What an optimal T2′ certificate looks like

Example 1: phosphaethyne with its P–C–H angle at 75°, in 6-31G

Phosphaethyne (CHP, SMILES C#P), with its P–C–H angle set to 75°. Its nuclei are fixed at these points, in Å:
C −0.132 −1.06 0
P −0.007 0.482 0
H 0.906 −0.87 0
We keep 10 electrons in 18 localized RHF/6-31G orbitals, and freeze 12 core electrons. Filled in Hartree–Fock: 1 = sp(C), 2 = σ(C–P), 3 = πz(C–P), 4 = σ(P–C–H), 5 = sp(P). Empty: 6 = π*(C–P), 7 = πz*(C–P), 8 = σ*(C–P), 9 = σ*(C–H). Outer (empty, and beyond the valence shells): 10–13 = s, px, py, pz on C; 14–17 = s, px, py, pz on P; 18 = s on H.

H is the Hamiltonian in these orbitals, defined by its integrals rounded to doubles, and E₀ is its lowest singlet energy, in this finite basis and not the continuum. Energies are in millihartree, measured from the Hartree–Fock energy, rounded to −378.92627 hartree. Hartree–Fock means the solution that our iterations reach, which need not be the lowest. Bounds are proved, rounding errors included, and other numbers are only computed. The bounds are rounded outwards, and the windows between them come from the printed numbers. A solve can stop short of its optimum, usually by under 0.1 millihartree, so two solves of the same program can differ slightly.

A lower bound L comes from a semidefinite program that writes H − L as a sum of squares, plus terms that vanish at this electron number and spin. The P, Q and G conditions supply the squares O†O in which O is a sum of terms a_p a_q (P), of terms a†_p a†_q (Q), or of terms a†_p a_q and a constant (G). The T2′ condition supplies (C + u)†(C + u) + (C + v)(C + v)†, whose three-body parts cancel. Here C is a sum of cubic terms a†_p a_q a_r, and u and v are sums of single annihilators. We use the doublet part of T2′, in which C has spin ½ and is a sum of terms E_pq a_r, where E_pq = a†_p↑ a_q↑ + a†_p↓ a_q↓. The dual program minimizes the energy over one- and two-electron density matrices that give the vanishing terms a zero mean and no allowed square a negative one. No real state need have these relaxed density matrices. A square's mean is a quadratic form in its coefficients, so each condition says that this form's matrix has no negative eigenvalue. To write it, we normal-order the terms with respect to Hartree–Fock, and count distinct products of spin-orbital operators as orthonormal.

An upper bound comes from a trial state, for which we try two or more choices of orbitals and starting point, suggested by a rough solve with T2′, and keep the most promising. Apart from the bound, we compute the state's second-order perturbation correction, from a random sample of its terms if there are too many to sum. After the rough solve, each solve starts near the trial state's density matrices or from an earlier solution, so a relaxed value that hardly affects the lower bound can stay too close to the trial state's.

A selected-CI trial state of about 1 million determinants in natural orbitals gives E₀ ≤ −179.6, and second-order perturbation theory would lower its energy by 0.09. P, Q and G give E₀ ≥ −232.4, so the window between the bounds is 52.8 wide. Adding T2′ gives E₀ ≥ −182.0, a window of 2.4.

Where the energy is. The pair energy of two occupied orbitals is the mean of the terms of H that move an electron from each into the empty orbitals.
pair (a selection) | in the trial state | relaxed, with P, Q and G | relaxed, with T2′ too
1,1: sp(C), sp(C) | −17.1 | −24.2 | −17.3
1,2: sp(C), σ(C–P) | −10.2 | −11.1 | −10.2
1,3: sp(C), πz(C–P) | −19.1 | −22.0 | −19.2
1,4: sp(C), σ(P–C–H) | −12.0 | −13.8 | −12.1
2,2: σ(C–P), σ(C–P) | −9.6 | −14.6 | −9.8
2,3: σ(C–P), πz(C–P) | −15.7 | −19.2 | −15.8
2,4: σ(C–P), σ(P–C–H) | −9.7 | −12.8 | −9.8
3,3: πz(C–P), πz(C–P) | −16.8 | −18.9 | −17.0
3,4: πz(C–P), σ(P–C–H) | −13.4 | −17.4 | −13.6
4,4: σ(P–C–H), σ(P–C–H) | −16.6 | −23.2 | −16.8
5,5: sp(P), sp(P) | −11.0 | −17.2 | −11.2

Where the slack is. The certificate isn't unique, since a conserved quantity such as N̂ times an annihilator can be moved between C and u and v. We move all of those out of C, which makes its coefficients traceless. A block's weight is the sum of its squared coefficients, its rank counts its orthogonal squares that weigh over 1 millihartree, and its slack is the mean of its squares in the trial state. The slacks add up to the window, apart from rounding. A spin multiplet of squares counts once in the rank, and in full in the weight. With T2′, the ranks can depend on how many squares our solver starts with, and need not be what the optimum requires. With P, Q and G alone:
block | rank | weight | slack
singlet P | 92 | 8500 | 6.40
triplet P | 67 | 14000 | 5.14
singlet Q | 12 | 1100 | 5.14
triplet Q | 1 | 70 | 0.31
singlet G | 69 | 13000 | 25.15
triplet G | 44 | 6500 | 10.52
With T2′:
block | rank | weight | slack
singlet P | 42 | 3100 | 0.04
triplet P | 31 | 1700 | 0.01
singlet Q | 2 | 210 | 0.10
triplet Q | 0 | under 1 | 0.00
singlet G | 11 | 1400 | 0.32
triplet G | 6 | 140 | 0.00
T2′ | 19 | 18000 | 1.87

Dressed annihilators. The Hartree–Fock state is annihilated by a_s if s is empty and by a†_s if s is filled. So call a_s the leading term of s, in u if s is empty and in v if it is filled. Let Z be the Gram matrix of the T2′ squares' coefficients, shared equally between the two spins, and let W be its block on the leading terms. Column s of Z W⁻¹ defines a square τ_s with the coefficient 1 on the leading term of s and 0 on the other leading terms. With no repulsion, W could be f − μ on the empty orbitals and μ − f on the filled ones, for the Fock matrix f and a Fermi level μ. The table compares them, for the valence orbitals and one outer orbital of each type. It then gives, in thousandths, the trial state's mean of the leading term's square alone (n_s or 1 − n_s, for one spin), its mean of τ_s, and the mean of τ_s at the relaxed density matrices of P, Q and G, where a negative value is a violation. We start the solver with each W_ss near |f_ss − μ|. We stop it once the bound has settled, so a W_ss that hardly affects the bound can still be well off its optimal value.
orbital (a selection) | f_ss | W_ss | leading term alone | τ_s | τ_s, relaxed
1 sp(C) | −451 | 98 | 62.8 | 1.92 | −7.8
2 σ(C–P) | −848 | 456 | 16.0 | 0.30 | −7.3
3 πz(C–P) | −407 | 115 | 55.7 | 0.91 | −14.2
4 σ(P–C–H) | −763 | 401 | 24.5 | 0.38 | −13.0
5 sp(P) | −605 | 260 | 16.3 | 0.50 | −11.3
6 π*(C–P) | 49 | 43 | 68.8 | 2.39 | −17.5
7 πz*(C–P) | 144 | 113 | 56.7 | 0.92 | −20.0
8 σ*(C–P) | 492 | 437 | 15.7 | 0.21 | −8.9
9 σ*(C–H) | 580 | 475 | 11.5 | 0.18 | −5.9
10 outer s(C) | 1116 | 1002 | 2.7 | 0.03 | −0.6
11 outer px(C) | 781 | 697 | 1.9 | 0.03 | −0.7
14 outer s(P) | 392 | 373 | 4.0 | 0.06 | −0.3
15 outer px(P) | 428 | 420 | 1.7 | 0.04 | −0.6
18 outer s(H) | 892 | 816 | 1.8 | 0.03 | 0.0

Off the diagonal:
orbitals (a selection) | f_st | W_st
2,4 (occupied) | −232 | 194
2,5 (occupied) | −153 | 133
1,2 (occupied) | −90 | 86
1,4 (occupied) | −88 | 63
9,18 (empty) | 390 | 322
8,16 (empty) | −227 | −187
7,13 (empty) | −159 | −85
9,11 (empty) | −156 | −107

Double excitations. If the state has the amplitude t on the excitation i↑ j↓ → a↑ b↓, then to first order τ_a needs the term −t E_bj a_i and τ_i the term t E_jb a_a, in order to vanish on it. First-order perturbation theory with the diagonal of f gives t = −(ai|bj)/Δ, where Δ = f_aa + f_bb − f_ii − f_jj. The trial state's counterpart is ⟨a†_a↑ a†_b↓ a_j↓ a_i↑⟩.
i,j → a,b (a selection) | (ai|bj) | Δ | first-order t | trial state | coefficient in τ_a | in τ_i
1,1 → 6,6: sp(C), sp(C) → π*(C–P), π*(C–P) | 49 | 1000 | −0.049 | −0.087 | 0.057 | −0.066
1,1 → 7,7: sp(C), sp(C) → πz*(C–P), πz*(C–P) | 57 | 1190 | −0.048 | −0.057 | 0.076 | −0.091
1,1 → 12,12: sp(C), sp(C) → outer py(C), outer py(C) | 54 | 2454 | −0.022 | −0.024 | 0.031 | −0.005
1,3 → 6,7: sp(C), πz(C–P) → π*(C–P), πz*(C–P) | −45 | 1051 | 0.043 | 0.082 | −0.072 | 0.070
2,4 → 8,6: σ(C–P), σ(P–C–H) → σ*(C–P), π*(C–P) | 48 | 2152 | −0.022 | −0.024 | 0.025 | −0.025
3,1 → 6,7: πz(C–P), sp(C) → π*(C–P), πz*(C–P) | −10 | 1051 | 0.010 | 0.047 | −0.044 | 0.023
3,2 → 7,8: πz(C–P), σ(C–P) → πz*(C–P), σ*(C–P) | 80 | 1891 | −0.042 | −0.044 | 0.043 | −0.047
3,3 → 7,7: πz(C–P), πz(C–P) → πz*(C–P), πz*(C–P) | 109 | 1102 | −0.099 | −0.128 | 0.120 | −0.129
4,1 → 6,6: σ(P–C–H), sp(C) → π*(C–P), π*(C–P) | −23 | 1312 | 0.018 | 0.044 | −0.038 | 0.030
4,1 → 9,6: σ(P–C–H), sp(C) → σ*(C–H), π*(C–P) | −32 | 1843 | 0.017 | 0.026 | −0.022 | 0.019
4,3 → 6,7: σ(P–C–H), πz(C–P) → π*(C–P), πz*(C–P) | 54 | 1363 | −0.040 | −0.048 | 0.055 | −0.055
4,4 → 6,6: σ(P–C–H), σ(P–C–H) → π*(C–P), π*(C–P) | 63 | 1624 | −0.039 | −0.048 | 0.061 | −0.055
4,4 → 9,9: σ(P–C–H), σ(P–C–H) → σ*(C–H), σ*(C–H) | 142 | 2686 | −0.053 | −0.064 | 0.067 | −0.057
5,5 → 6,6: sp(P), sp(P) → π*(C–P), π*(C–P) | 70 | 1308 | −0.054 | −0.062 | 0.059 | −0.089
5,5 → 7,7: sp(P), sp(P) → πz*(C–P), πz*(C–P) | 35 | 1498 | −0.023 | −0.030 | 0.034 | −0.031
5,5 → 8,8: sp(P), sp(P) → σ*(C–P), σ*(C–P) | 45 | 2194 | −0.021 | −0.026 | 0.032 | −0.030
5,5 → 14,14: sp(P), sp(P) → outer s(P), outer s(P) | 44 | 1994 | −0.022 | −0.029 | 0.030 | −0.017

Other terms. These are the largest coefficients of E_pq a_r in some of the τ_s. Before each we give the integral (sr|pq), to which its product with a†_s contributes.

τ_1, led by sp(C):
p,q,r | (sr|pq) | coefficient
12,12,1: outer py(C), outer py(C), sp(C) | 440 | −0.26
5,6,5: sp(P), π*(C–P), sp(P) | 17 | −0.23
5,5,6: sp(P), sp(P), π*(C–P) | 46 | −0.20
1,1,6: sp(C), sp(C), π*(C–P) | −88 | 0.19
1,6,1: sp(C), π*(C–P), sp(C) | −88 | 0.19
10,12,1: outer s(C), outer py(C), sp(C) | −75 | 0.16
12,10,1: outer py(C), outer s(C), sp(C) | −75 | 0.16
10,13,7: outer s(C), outer pz(C), πz*(C–P) | 48 | −0.13

τ_2, led by σ(C–P):
p,q,r | (sr|pq) | coefficient
9,4,18: σ*(C–H), σ(P–C–H), outer s(H) | 15 | −0.07
18,9,9: outer s(H), σ*(C–H), σ*(C–H) | 7 | −0.07
2,2,2: σ(C–P), σ(C–P), σ(C–P) | 661 | −0.06
18,18,4: outer s(H), outer s(H), σ(P–C–H) | 28 | 0.06
5,5,8: sp(P), sp(P), σ*(C–P) | −61 | 0.06
8,10,2: σ*(C–P), outer s(C), σ(C–P) | −45 | 0.06
5,5,5: sp(P), sp(P), sp(P) | −2 | 0.06
16,16,8: outer py(P), outer py(P), σ*(C–P) | −24 | 0.05

τ_4, led by σ(P–C–H):
p,q,r | (sr|pq) | coefficient
18,18,4: outer s(H), outer s(H), σ(P–C–H) | 468 | −0.14
18,18,9: outer s(H), outer s(H), σ*(C–H) | −113 | 0.14
18,9,18: outer s(H), σ*(C–H), outer s(H) | −66 | 0.13
9,9,6: σ*(C–H), σ*(C–H), π*(C–P) | 110 | −0.11
9,9,4: σ*(C–H), σ*(C–H), σ(P–C–H) | 589 | −0.11
18,9,9: outer s(H), σ*(C–H), σ*(C–H) | −33 | 0.10
5,5,6: sp(P), sp(P), π*(C–P) | −62 | 0.09
9,6,9: σ*(C–H), π*(C–P), σ*(C–H) | 57 | −0.09

τ_8, led by σ*(C–P):
p,q,r | (sr|pq) | coefficient
5,5,5: sp(P), sp(P), sp(P) | 38 | 0.10
1,1,1: sp(C), sp(C), sp(C) | −50 | −0.08
16,16,5: outer py(P), outer py(P), sp(P) | 20 | 0.07
14,16,5: outer s(P), outer py(P), sp(P) | 27 | 0.06
5,5,2: sp(P), sp(P), σ(C–P) | −61 | −0.06
14,5,16: outer s(P), sp(P), outer py(P) | 19 | 0.05
15,6,16: outer px(P), π*(C–P), outer py(P) | −22 | −0.05
5,5,1: sp(P), sp(P), sp(C) | 41 | 0.05

How the squares rebuild H. The term a†_s↑ a†_p↓ a_q↓ a_r↑ has the coefficient (sr|pq) in H. The T2′ squares supply it through products of a cubic term with a single operator from u or v, which can carry any of the four indices, and through products of two cubic terms. Up to rounding, the parts in each row add up to the integral.
integral (a selection) | value | single s | single r | single p | single q | two cubic terms | P | Q and G
(1,4|1,4) | 34 | 1 | 3 | 1 | 3 | −3 | 1 | 30
(1,4|1,9) | 31 | 2 | 0 | 2 | 23 | 3 | −1 | 1
(2,3|10,13) | 32 | 16 | 4 | 2 | 1 | 8 | 0 | 1
(3,5|3,5) | 49 | −1 | 10 | −1 | 10 | −3 | 0 | 34
(3,5|7,5) | −40 | 0 | −12 | −7 | −16 | −4 | 0 | −1
(3,5|14,17) | 41 | 17 | 13 | 3 | −2 | 7 | 0 | 2
(3,7|3,7) | 109 | 16 | 15 | 16 | 15 | 19 | 1 | 27
(3,7|13,7) | −63 | −7 | 1 | −16 | 6 | −20 | 1 | −28
(4,9|4,9) | 142 | 22 | 34 | 22 | 34 | −3 | 14 | 19
(4,18|9,18) | −66 | −12 | −19 | 0 | −21 | 2 | −15 | −1
(7,13|7,13) | 86 | 0 | 33 | 0 | 33 | 1 | 8 | 11
(9,18|9,18) | 77 | 1 | −17 | 1 | −17 | −4 | 112 | 1

Example 2: the phosphonium ion with its P–H2, P–H3, P–H4 and P–H5 bonds stretched to 2.55 Å, in cc-pVDZ

The definitions and methods carry over from above, with every symbol now referring to this example.

The phosphonium ion (H₄P⁺, SMILES [PH4+]), with its P–H2, P–H3, P–H4 and P–H5 bonds stretched from 1.37 to 2.55 Å. Its nuclei are fixed at these points, in Å:
P 0 0 0
H2 1.472 1.472 −1.472
H3 −1.472 1.472 1.472
H4 −1.472 −1.472 −1.472
H5 1.472 −1.472 1.472
We keep 8 electrons in 33 localized RHF/cc-pVDZ orbitals, and freeze 10 core electrons. Filled in Hartree–Fock: 1 = s(P), 2 = σ(H2–P–H5), 3 = σ(P–H3), 4 = σ(P–H4). Empty: 5 = σ*(P–H2), 6 = σ*(P–H3), 7 = σ*(P–H4), 8 = σ*(P–H5). Outer (empty, and beyond the valence shells): 9–17 = s, px, py, pz, dxy, dyz, dz², dxz, dx²−y² on P; 18–21 = s, px, py, pz on H2; 22–25 = s, px, py, pz on H3; 26–29 = s, px, py, pz on H4; 30–33 = s, px, py, pz on H5.

Energies are in millihartree, measured from the Hartree–Fock energy, rounded to −342.17835 hartree.

A selected-CI trial state of about 1 million determinants in natural orbitals gives E₀ ≤ −318.0, and second-order perturbation theory would lower its energy by 0.72. P, Q and G give E₀ ≥ −375.1, so the window between the bounds is 57.1 wide. Adding T2′ gives E₀ ≥ −326.0, a window of 8.0.

Where the energy is.
pair (a selection) | in the trial state | relaxed, with P, Q and G | relaxed, with T2′ too
1,1: s(P), s(P) | −13.5 | −23.3 | −14.6
1,2: s(P), σ(H2–P–H5) | −13.4 | −18.2 | −13.6
1,4: s(P), σ(P–H4) | −13.1 | −17.9 | −13.3
2,2: σ(H2–P–H5), σ(H2–P–H5) | −36.3 | −40.8 | −35.3
2,4: σ(H2–P–H5), σ(P–H4) | −20.6 | −24.3 | −20.1
3,3: σ(P–H3), σ(P–H3) | −40.2 | −44.3 | −38.9
3,4: σ(P–H3), σ(P–H4) | −13.1 | −17.6 | −13.2

Where the slack is. With P, Q and G alone:
block | rank | weight | slack
singlet P | 443 | 58000 | 12.24
triplet P | 367 | 120000 | 6.48
singlet Q | 5 | 250 | 3.06
triplet Q | 0 | under 1 | 0.00
singlet G | 122 | 34000 | 24.84
triplet G | 88 | 18000 | 10.39
With T2′:
block | rank | weight | slack
singlet P | 261 | 36000 | 0.23
triplet P | 241 | 58000 | 0.15
singlet Q | 1 | 46 | 0.12
triplet Q | 0 | under 1 | 0.00
singlet G | 22 | 2400 | 0.13
triplet G | 6 | 130 | 0.00
T2′ | 44 | 53000 | 7.23

Dressed annihilators. Here W is nearly singular, so in forming the τ_s we don't count the leading terms of 2, 3, 4 and 7.
orbital (a selection) | f_ss | W_ss | leading term alone | τ_s | τ_s, relaxed
1 s(P) | −955 | 243 | 36.8 | 1.62 | −32.9
2 σ(H2–P–H5) | −565 | 18 | 216.6 | – | –
3 σ(P–H3) | −565 | 18 | 216.7 | – | –
4 σ(P–H4) | −565 | 18 | 216.5 | – | –
5 σ*(P–H2) | −209 | 31 | 160.8 | 12.94 | −61.6
6 σ*(P–H3) | −209 | 31 | 160.8 | 12.98 | −61.4
7 σ*(P–H4) | −209 | 31 | 160.9 | – | –
8 σ*(P–H5) | −209 | 31 | 160.8 | 12.90 | −61.1
9 outer s(P) | 445 | 538 | 3.3 | 0.12 | −0.3
10 outer px(P) | 470 | 572 | 3.3 | 0.12 | −0.4
13 outer dxy(P) | 476 | 595 | 4.8 | 0.23 | −2.9
18 outer s(H2) | 460 | 516 | 1.4 | 0.10 | −0.4
19 outer px(H2) | 1280 | 1132 | 0.1 | 0.01 | 0.0

Off the diagonal:
orbitals (a selection) | f_st | W_st
8,30 (empty) | 120 | 42
9,31 (empty) | 67 | 37
11,25 (empty) | 63 | 45
11,16 (empty) | −61 | −33

Double excitations.
i,j → a,b (a selection) | (ai|bj) | Δ | first-order t | trial state | coefficient in τ_a | in τ_i
1,2 → 5,5: s(P), σ(H2–P–H5) → σ*(P–H2), σ*(P–H2) | 16 | 1102 | −0.015 | −0.024 | 0.018 | −0.013
2,2 → 5,5: σ(H2–P–H5), σ(H2–P–H5) → σ*(P–H2), σ*(P–H2) | 91 | 712 | −0.128 | −0.186 | 0.288 | –
2,2 → 5,8: σ(H2–P–H5), σ(H2–P–H5) → σ*(P–H2), σ*(P–H5) | −5 | 712 | 0.007 | −0.025 | 0.033 | –
3,1 → 6,6: σ(P–H3), s(P) → σ*(P–H3), σ*(P–H3) | 17 | 1102 | −0.015 | −0.025 | 0.030 | –
3,2 → 5,5: σ(P–H3), σ(H2–P–H5) → σ*(P–H2), σ*(P–H2) | −42 | 712 | 0.059 | 0.093 | −0.103 | –
3,3 → 6,5: σ(P–H3), σ(P–H3) → σ*(P–H3), σ*(P–H2) | 0 | 712 | 0.000 | −0.025 | 0.068 | –
3,3 → 6,7: σ(P–H3), σ(P–H3) → σ*(P–H3), σ*(P–H4) | 5 | 712 | −0.007 | −0.027 | 0.060 | –
3,3 → 8,6: σ(P–H3), σ(P–H3) → σ*(P–H5), σ*(P–H3) | 0 | 712 | 0.000 | −0.025 | 0.034 | –
3,3 → 8,8: σ(P–H3), σ(P–H3) → σ*(P–H5), σ*(P–H5) | 27 | 712 | −0.038 | −0.046 | 0.119 | –
3,4 → 7,7: σ(P–H3), σ(P–H4) → σ*(P–H4), σ*(P–H4) | −21 | 712 | 0.029 | 0.046 | – | –
3,4 → 8,8: σ(P–H3), σ(P–H4) → σ*(P–H5), σ*(P–H5) | 21 | 712 | −0.029 | −0.046 | 0.073 | –
4,4 → 5,7: σ(P–H4), σ(P–H4) → σ*(P–H2), σ*(P–H4) | 0 | 712 | 0.000 | −0.025 | −0.199 | –
4,4 → 7,6: σ(P–H4), σ(P–H4) → σ*(P–H4), σ*(P–H3) | 5 | 712 | −0.007 | −0.027 | – | –
4,4 → 7,7: σ(P–H4), σ(P–H4) → σ*(P–H4), σ*(P–H4) | 130 | 712 | −0.183 | −0.271 | – | –
4,4 → 8,7: σ(P–H4), σ(P–H4) → σ*(P–H5), σ*(P–H4) | 0 | 712 | 0.000 | −0.025 | −0.199 | –

Other terms.

τ_5, led by σ*(P–H2):
p,q,r | (sr|pq) | coefficient
18,18,5: outer s(H2), outer s(H2), σ*(P–H2) | 398 | 0.47
26,26,7: outer s(H4), outer s(H4), σ*(P–H4) | 13 | −0.45
21,21,2: outer pz(H2), outer pz(H2), σ(H2–P–H5) | −174 | −0.44
20,20,2: outer py(H2), outer py(H2), σ(H2–P–H5) | −174 | −0.40
19,19,2: outer px(H2), outer px(H2), σ(H2–P–H5) | −174 | −0.38
18,18,2: outer s(H2), outer s(H2), σ(H2–P–H5) | −119 | −0.38
18,5,18: outer s(H2), σ*(P–H2), outer s(H2) | 90 | 0.32
5,2,2: σ*(P–H2), σ(H2–P–H5), σ(H2–P–H5) | 91 | 0.29

τ_11, led by outer py(P):
p,q,r | (sr|pq) | coefficient
26,7,7: outer s(H4), σ*(P–H4), σ*(P–H4) | −9 | 0.02
6,3,6: σ*(P–H3), σ(P–H3), σ*(P–H3) | −23 | −0.02
7,4,7: σ*(P–H4), σ(P–H4), σ*(P–H4) | 23 | 0.02
24,3,24: outer py(H3), σ(P–H3), outer py(H3) | −4 | 0.02
22,6,6: outer s(H3), σ*(P–H3), σ*(P–H3) | 9 | −0.02
24,6,24: outer py(H3), σ*(P–H3), outer py(H3) | 6 | −0.02
19,5,5: outer px(H2), σ*(P–H2), σ*(P–H2) | −4 | −0.02
32,8,32: outer py(H5), σ*(P–H5), outer py(H5) | −6 | 0.02

τ_27, led by outer px(H4):
p,q,r | (sr|pq) | coefficient
27,7,7: outer px(H4), σ*(P–H4), σ*(P–H4) | 87 | 0.04
27,4,7: outer px(H4), σ(P–H4), σ*(P–H4) | −61 | −0.03
27,7,4: outer px(H4), σ*(P–H4), σ(P–H4) | −61 | −0.03
27,7,26: outer px(H4), σ*(P–H4), outer s(H4) | 36 | 0.02
27,4,26: outer px(H4), σ(P–H4), outer s(H4) | −25 | −0.02
26,7,7: outer s(H4), σ*(P–H4), σ*(P–H4) | 3 | −0.02
27,7,27: outer px(H4), σ*(P–H4), outer px(H4) | 15 | 0.02
27,4,4: outer px(H4), σ(P–H4), σ(P–H4) | 46 | 0.02

How the squares rebuild H.
integral (a selection) | value | single s | single r | single p | single q | two cubic terms | P | Q and G
(1,2|1,2) | 52 | 13 | 0 | 13 | 0 | 12 | 2 | 12
(1,3|1,3) | 51 | 13 | 0 | 13 | 0 | 12 | 2 | 12
(1,4|1,7) | 36 | 12 | −1 | 13 | 1 | 11 | 1 | −1
(2,8|2,8) | 91 | 3 | 9 | 3 | 9 | 46 | 17 | 3
(2,8|30,8) | 64 | 6 | 1 | 2 | 2 | 9 | 43 | 0
(4,7|4,7) | 130 | 5 | 13 | 5 | 13 | 64 | 27 | 3
(4,7|26,7) | −78 | −7 | −2 | −3 | −3 | −11 | −52 | 0
(5,18|5,18) | 90 | 1 | 24 | 1 | 24 | 6 | 36 | 0
(5,20|5,20) | 87 | 0 | 44 | 0 | 44 | 0 | −1 | −1

Example 3: hydrogen peroxide with its H3–O1–O2–H4 dihedral at 150°, in 6-31G*

The definitions and methods carry over from above, with every symbol now referring to this example.

Hydrogen peroxide (H₂O₂, SMILES OO, with its heavy atoms numbered from the left), turned about its O1–O2 bond so that the dihedral H3–O1–O2–H4 is 150° (from 180°). Its nuclei are fixed at these points, in Å:
O1 −0.138 −0.697 −0.027
O2 0.138 0.697 −0.027
H3 0.717 −1.072 0.217
H4 −0.717 1.072 0.217
We keep 14 electrons in 30 delocalized RHF/6-31G* orbitals, and freeze 4 core electrons. They are named by their main parts. Filled in Hartree–Fock: 1 = sp(O1) + σ(O1–O2) + σ(O1–H3) + sp(O2) + σ(O2–H4), 2 = sp(O1) + σ(O1–H3) − sp(O2) − σ(O2–H4), 3 = sp(O1) − σ(O1–H3) − sp(O2) + σ(O2–H4), 4 = σ(O1–O2) − σ(O1–H3) − σ(O2–H4), 5 = p(O1) + σ(O1–O2) + p(O2), 6 = sp(O1) + p(O1) − σ(O1–O2) − σ(O1–H3) + sp(O2) + p(O2) − σ(O2–H4), 7 = p(O1) − p(O2). Empty: 8 = σ*(O1–O2), 9 = σ*(O1–H3) + σ*(O2–H4), 10 = σ*(O1–H3) − σ*(O2–H4). Outer (empty, and beyond the valence shells): 11–19 = s, px, py, pz, dxy, dyz, dz², dxz, dx²−y² on O1; 20–28 = s, px, py, pz, dxy, dyz, dz², dxz, dx²−y² on O2; 29 = s on H3; 30 = s on H4.

Energies are in millihartree, measured from the Hartree–Fock energy, rounded to −150.76031 hartree.

A selected-CI trial state of about 1 million determinants in localized orbitals gives E₀ ≤ −378.7, and second-order perturbation theory would lower its energy by 5.0. P, Q and G give E₀ ≥ −482.6, so the window between the bounds is 103.9 wide. Adding T2′ gives E₀ ≥ −385.9, a window of 7.2.

Where the energy is.
pair (a selection) | in the trial state | relaxed, with P, Q and G | relaxed, with T2′ too
3,4 | −18.2 | −22.0 | −18.8
3,6 | −18.5 | −23.6 | −19.1
4,4 | −16.5 | −20.9 | −16.9
4,6 | −25.0 | −29.2 | −25.8
4,7 | −19.5 | −24.0 | −20.2
5,7 | −18.7 | −23.1 | −19.2
6,7 | −19.0 | −21.7 | −19.8

Where the slack is. With P, Q and G alone:
block | rank | weight | slack
singlet P | 272 | 33000 | 17.35
triplet P | 210 | 66000 | 14.23
singlet Q | 19 | 2100 | 5.52
triplet Q | 2 | 300 | 1.46
singlet G | 164 | 55000 | 46.78
triplet G | 103 | 28000 | 18.45
With T2′:
block | rank | weight | slack
singlet P | 91 | 6600 | 0.07
triplet P | 57 | 5000 | 0.01
singlet Q | 1 | 74 | 0.02
triplet Q | 0 | under 1 | 0.00
singlet G | 14 | 4000 | 0.99
triplet G | 5 | 92 | 0.00
T2′ | 34 | 76000 | 6.00

Dressed annihilators.
orbital (a selection) | f_ss | W_ss | leading term alone | τ_s | τ_s, relaxed
1 | −1479 | 1121 | 8.8 | 0.19 | −7.1
2 | −1204 | 881 | 10.8 | 0.23 | −7.8
3 | −719 | 437 | 15.3 | 0.33 | −6.7
4 | −690 | 442 | 24.8 | 0.42 | −10.6
5 | −620 | 329 | 17.1 | 0.38 | −6.3
6 | −527 | 265 | 24.5 | 0.53 | −3.9
7 | −450 | 156 | 16.4 | 0.53 | 15.0
8 | 341 | 60 | 33.0 | 0.92 | −3.2
9 | 498 | 269 | 12.7 | 0.28 | −1.1
10 | 576 | 330 | 13.6 | 0.24 | −1.6
11 | 1841 | 1546 | 3.1 | 0.06 | −0.5
12 | 1353 | 1081 | 4.3 | 0.10 | −0.7
15 | 2321 | 1995 | 2.1 | 0.06 | −1.3
29 | 1069 | 843 | 0.9 | 0.08 | 0.0

Off the diagonal:
orbitals (a selection) | f_st | W_st
16,25 (empty) | 426 | 395
22,28 (empty) | 380 | 353
11,17 (empty) | −315 | −289
9,29 (empty) | 288 | 235

Double excitations.
i,j → a,b (a selection) | (ai|bj) | Δ | first-order t | trial state | coefficient in τ_a | in τ_i
1,6 → 8,8 | −39 | 2688 | 0.015 | 0.019 | −0.020 | 0.014
2,2 → 8,8 | 64 | 3090 | −0.021 | −0.020 | 0.016 | −0.028
2,2 → 9,9 | 57 | 3404 | −0.017 | −0.019 | 0.016 | −0.018
2,4 → 9,10 | −51 | 2968 | 0.017 | 0.020 | −0.017 | 0.016
3,3 → 9,9 | 51 | 2434 | −0.021 | −0.025 | 0.026 | −0.025
3,3 → 10,10 | 54 | 2590 | −0.021 | −0.026 | 0.026 | −0.025
3,4 → 9,10 | 55 | 2483 | −0.022 | −0.026 | 0.027 | −0.025
4,1 → 8,8 | 54 | 2851 | −0.019 | −0.022 | 0.025 | −0.024
4,2 → 9,10 | −46 | 2968 | 0.015 | 0.019 | −0.018 | 0.017
4,3 → 9,10 | 46 | 2483 | −0.019 | −0.023 | 0.023 | −0.020
4,4 → 8,8 | 89 | 2062 | −0.043 | −0.052 | 0.061 | −0.057
4,4 → 8,10 | −40 | 2297 | 0.017 | 0.019 | −0.025 | 0.020
4,4 → 9,9 | 56 | 2376 | −0.024 | −0.027 | 0.029 | −0.025
4,4 → 10,10 | 79 | 2532 | −0.031 | −0.036 | 0.039 | −0.032
4,6 → 8,8 | −57 | 1899 | 0.030 | 0.039 | −0.047 | 0.039
5,4 → 8,8 | 45 | 1992 | −0.023 | −0.029 | 0.034 | −0.026
5,5 → 8,8 | 59 | 1922 | −0.031 | −0.038 | 0.042 | −0.050
5,6 → 8,8 | −39 | 1829 | 0.021 | 0.029 | −0.033 | 0.027
6,3 → 9,10 | 35 | 2320 | −0.015 | −0.019 | 0.019 | −0.019
6,6 → 8,8 | 75 | 1736 | −0.043 | −0.061 | 0.067 | −0.071
7,5 → 14,14 | 66 | 3484 | −0.019 | −0.021 | 0.022 | −0.013
7,7 → 8,8 | 30 | 1582 | −0.019 | −0.033 | 0.040 | −0.054
7,7 → 14,14 | 82 | 3314 | −0.025 | −0.027 | 0.029 | −0.016

Other terms.

τ_6:
p,q,r | (sr|pq) | coefficient
18,18,8 | −74 | 0.11
27,27,8 | 74 | −0.11
14,14,8 | −71 | 0.11
23,23,8 | 71 | −0.11
17,17,8 | −74 | 0.10
26,26,8 | 74 | −0.10
16,16,8 | −74 | 0.10
25,25,8 | 74 | −0.10

τ_8:
p,q,r | (sr|pq) | coefficient
3,6,6 | −83 | −0.13
1,2,6 | −93 | −0.12
18,18,6 | −74 | −0.12
27,27,6 | 74 | 0.11
17,17,6 | −74 | −0.11
26,26,6 | 74 | 0.11
1,2,4 | 100 | 0.11
27,27,4 | −81 | −0.11

τ_9:
p,q,r | (sr|pq) | coefficient
23,7,30 | 16 | 0.05
30,10,30 | −52 | −0.04
30,30,4 | 29 | 0.04
29,29,4 | 29 | 0.04
14,7,29 | −16 | −0.04
1,3,3 | −36 | −0.04
29,10,29 | 52 | 0.04
9,10,10 | 210 | 0.04

τ_10:
p,q,r | (sr|pq) | coefficient
10,9,9 | 210 | 0.04
30,30,3 | 31 | 0.04
29,29,3 | 31 | 0.04
10,4,4 | 79 | 0.04
5,7,4 | −62 | −0.04
7,5,4 | −62 | −0.04
30,30,6 | −47 | −0.04
29,29,6 | 47 | 0.04

How the squares rebuild H.
integral (a selection) | value | single s | single r | single p | single q | two cubic terms | P | Q and G
(1,2|1,2) | 182 | 35 | 12 | 35 | 12 | 47 | 0 | 40
(1,2|4,8) | 100 | 20 | 2 | 36 | 4 | 24 | 0 | 14
(1,2|9,10) | 158 | 41 | 23 | 8 | 13 | 60 | 0 | 12
(1,8|1,8) | 95 | 37 | 3 | 37 | 3 | 2 | 1 | 12
(3,6|9,10) | 126 | 26 | 13 | 7 | 11 | 58 | 0 | 11
(4,8|4,8) | 89 | 27 | 4 | 27 | 4 | 15 | 2 | 11
(4,8|5,7) | 94 | 38 | 4 | 6 | 2 | 28 | 0 | 15
(5,7|5,7) | 186 | 35 | 15 | 35 | 15 | 62 | 0 | 25
(9,10|9,10) | 210 | 17 | 21 | 17 | 21 | 81 | 45 | 9